Lower bounds from smaller clusters, for charges (+2, +2, −1, −1, −2) of masses (2, 2, 1.5, 1, 1) in a plane

Five point charges move in a continuous plane, with H = Σ pᵢ²/2mᵢ + Σᵢ<ⱼ qᵢqⱼ/rᵢⱼ and ħ = 1. Particles 1 to 5 have charges +2, +2, −1, −1, −2 and masses 2, 2, 1.5, 1, 1. E is the bottom of the spectrum, at zero total momentum, with identical particles symmetric in space. Labels such as 13 name groups of particles. Bound E by splitting H.

Bounds are rounded outwards (lower ones down, upper ones up). Gaps, and percentages of them, come from the printed numbers.

If H is split into pieces, E is at least the sum of their ground energies. An attraction −g/r with kinetic energy νk²/2, where the momentum k is conjugate to the separation, has the ground energy −2g²/ν. An isolated pair has ν = 1/mᵢ + 1/mⱼ:
attracting pairs | g | ν | energy alone
13, 23 | 2 | 7/6 | −48/7
14, 24 | 2 | 1.5 | −16/3
15, 25 | 4 | 1.5 | −64/3

Drop the repulsions (12, 34, 35, 45) and divide each particle's kinetic energy equally among its attractions. Rounded down, the pairs get ν₁₃ = ν₂₃ = 0.5; ν₁₄ = ν₁₅ = ν₂₄ = ν₂₅ = 2/3, so E ≥ −2[2 × 4/0.5 + 2 × 4/(2/3) + 2 × 16/(2/3)] = −152.00. Better, particle 1 gives 0.22 to 13 and 0.78 to 15; 2 gives 0.22 to 23 and 0.78 to 25; 3 gives 0.5 to 13 and 0.5 to 23; 4 gives 0.5 to 14 and 0.5 to 24; 5 gives 0.5 to 15 and 0.5 to 25. Then ν₁₃ = ν₂₃ = 0.4433; ν₁₄ = ν₂₄ = 0.5; ν₁₅ = ν₂₅ = 0.89, and E ≥ −2[2 × 4/0.4433 + 2 × 4/0.5 + 2 × 16/0.89] ≥ −140.01.

At zero total momentum p₁ can be eliminated, and any combination Σcₙpₙ with cⱼ − cᵢ = 1 (and c₁ = 0) is conjugate to the separation of i and j. A semidefinite program picks
k₁₃ = 0.389p₂ + p₃ + 0.304p₄ + 0.265p₅, ν₁₃ = 0.681
k₁₄ = 0.274p₂ + 0.214p₃ + p₄ + 0.188p₅, ν₁₄ = 0.812
k₁₅ = 0.538p₂ + 0.367p₃ + 0.368p₄ + p₅, ν₁₅ = 1.158
k₂₃ = −0.389p₂ + 0.611p₃ − 0.085p₄ − 0.124p₅, ν₂₃ = 0.681
k₂₄ = −0.274p₂ − 0.06p₃ + 0.726p₄ − 0.086p₅, ν₂₄ = 0.812
k₂₅ = −0.538p₂ − 0.171p₃ − 0.17p₄ + 0.462p₅, ν₂₅ = 1.158
To three decimals, Σνk² is 0.998p₂² + 1.165p₃² + 1.498p₄² + 1.498p₅² + 0.998p₂·p₃ + 0.998p₂·p₄ + 0.998p₂·p₅ + p₃·p₄ + 0.998p₃·p₅ + 0.998p₄·p₅, and twice the kinetic energy is p₂² + 1.167p₃² + 1.5p₄² + 1.5p₅² + p₂·p₃ + p₂·p₄ + p₂·p₅ + p₃·p₄ + p₃·p₅ + p₄·p₅. Unrounded, the latter minus the former is positive semidefinite. So E ≥ −2[2 × 4/0.681 + 2 × 4/0.812 + 2 × 16/1.158] ≥ −98.47.

A triple can also keep part of a repulsion. Each takes a positive part of the kinetic form, which fixes its three ν (rounded here, with their shares of the isolated values; the rest of each is spent in triples that lack that pair). Its energy is at least inf (hφ)/φ for its Hamiltonian h and any φ > 0 (Barta). Here log φ is a polynomial of 255 terms in compactified distances, and Bernstein expansions verify the infimum. With optimized shares:
134 (and likewise 234): potential −0.36/r₁₃ − 0.5/r₁₄ + 0.5/r₃₄, with ν₁₃ = 0.1529 (13%), ν₁₄ = 0.2577 (17%), ν₃₄ = 0.0815 (4.9%). Its pair 14 alone would have −1.940, and the triple is above −1.973.
135 (and likewise 235): potential −0.98/r₁₃ − 0.68/r₁₅ + 1/r₃₅, with ν₁₃ = 0.4266 (37%), ν₁₅ = 0.2354 (16%), ν₃₅ = 0.0894 (5.4%). Its pair 13 alone would have −4.503, and the triple is above −4.573.
145 (and likewise 245): potential −1.14/r₁₄ − 0.68/r₁₅ + 1/r₄₅, with ν₁₄ = 0.5712 (38%), ν₁₅ = 0.2474 (16%), ν₄₅ = 0.1800 (9.0%). Its pair 14 alone would have −4.550, and the triple is above −4.628.
123: potential −0.66/r₁₃ − 0.66/r₂₃ + 0.56/r₁₂, with ν₁₃ = 0.3644 (31%), ν₂₃ = 0.3644 (31%), ν₁₂ = 0.0243 (2.4%). Its pair 13 alone would have −2.391, and the triple is above −3.369.
124: potential −0.36/r₁₄ − 0.36/r₂₄ + 0.24/r₁₂, with ν₁₄ = 0.2813 (19%), ν₂₄ = 0.2813 (19%), ν₁₂ = 0.0072 (0.72%). Its pair 14 alone would have −0.9214, and the triple is above −1.533.
125: potential −2.64/r₁₅ − 2.64/r₂₅ + 3.2/r₁₂, with ν₁₅ = 0.9580 (64%), ν₂₅ = 0.9580 (64%), ν₁₂ = 0.1417 (14%). Its pair 15 alone would have −14.55, and the triple is above −15.951.
So E ≥ −2 × 1.973 − 2 × 4.573 − 2 × 4.628 − 3.369 − 1.533 − 15.951 ≥ −43.21.

From above, 300 correlated Gaussians give E ≤ −34.29, in ball arithmetic. Relative to that energy:
pieces | E ≥ | gap | seconds
pairs, equal shares | −152.00 | 343% | –
pairs, tuned shares | −140.01 | 308% | –
pairs, mixed momenta | −98.47 | 187% | 0.03
triples | −43.21 | 26% | 300
Thus −43.21 ≤ E ≤ −34.29, from the row for triples. Triples close 86% of the gap that pairs leave.

The rest is uncertified. The triples' own trial energies add up to −42.70, so up to about 5.7% of their gap comes from bounding them, and the rest from the splitting. With the repulsions dropped, the best triples would give about −93.5. In the Gaussian state the repulsion is 15.6 (12), 2.86 (34), 7.68 (35) and 6.24 (45), or 50% of the pairs' gap of 64.18. Each triple's mean in that state exceeds its bound. The last column is the loss, relative to |E|, of the best splitting without that triple and its copies.
triple | mean | excess, over all copies | loss without it
134 (×2) | −1.235 | 1.476 | 7.0%
135 (×2) | −3.284 | 2.578 | 20%
145 (×2) | −3.460 | 2.336 | 17%
123 | −2.650 | 0.719 | 1.5%
124 | −1.090 | 0.443 | under 0.5%
125 | −14.594 | 1.357 | 37%

The relaxations' optimal ⟨1/r⟩, beside the Gaussian state's:
pairs | coupling | pairs' optimum | triples' optimum | Gaussians
12 | +4 | dropped | 3.2 | 3.90
13, 23 | −2 | 11.7 | 6.4 | 5.27
14, 24 | −2 | 9.85 | 5.4 | 3.96
15, 25 | −4 | 13.8 | 7.9 | 8.01
34 | +1 | dropped | 2.2 | 2.86
35 | +2 | dropped | 2.7 | 3.84
45 | +2 | dropped | 2.4 | 3.12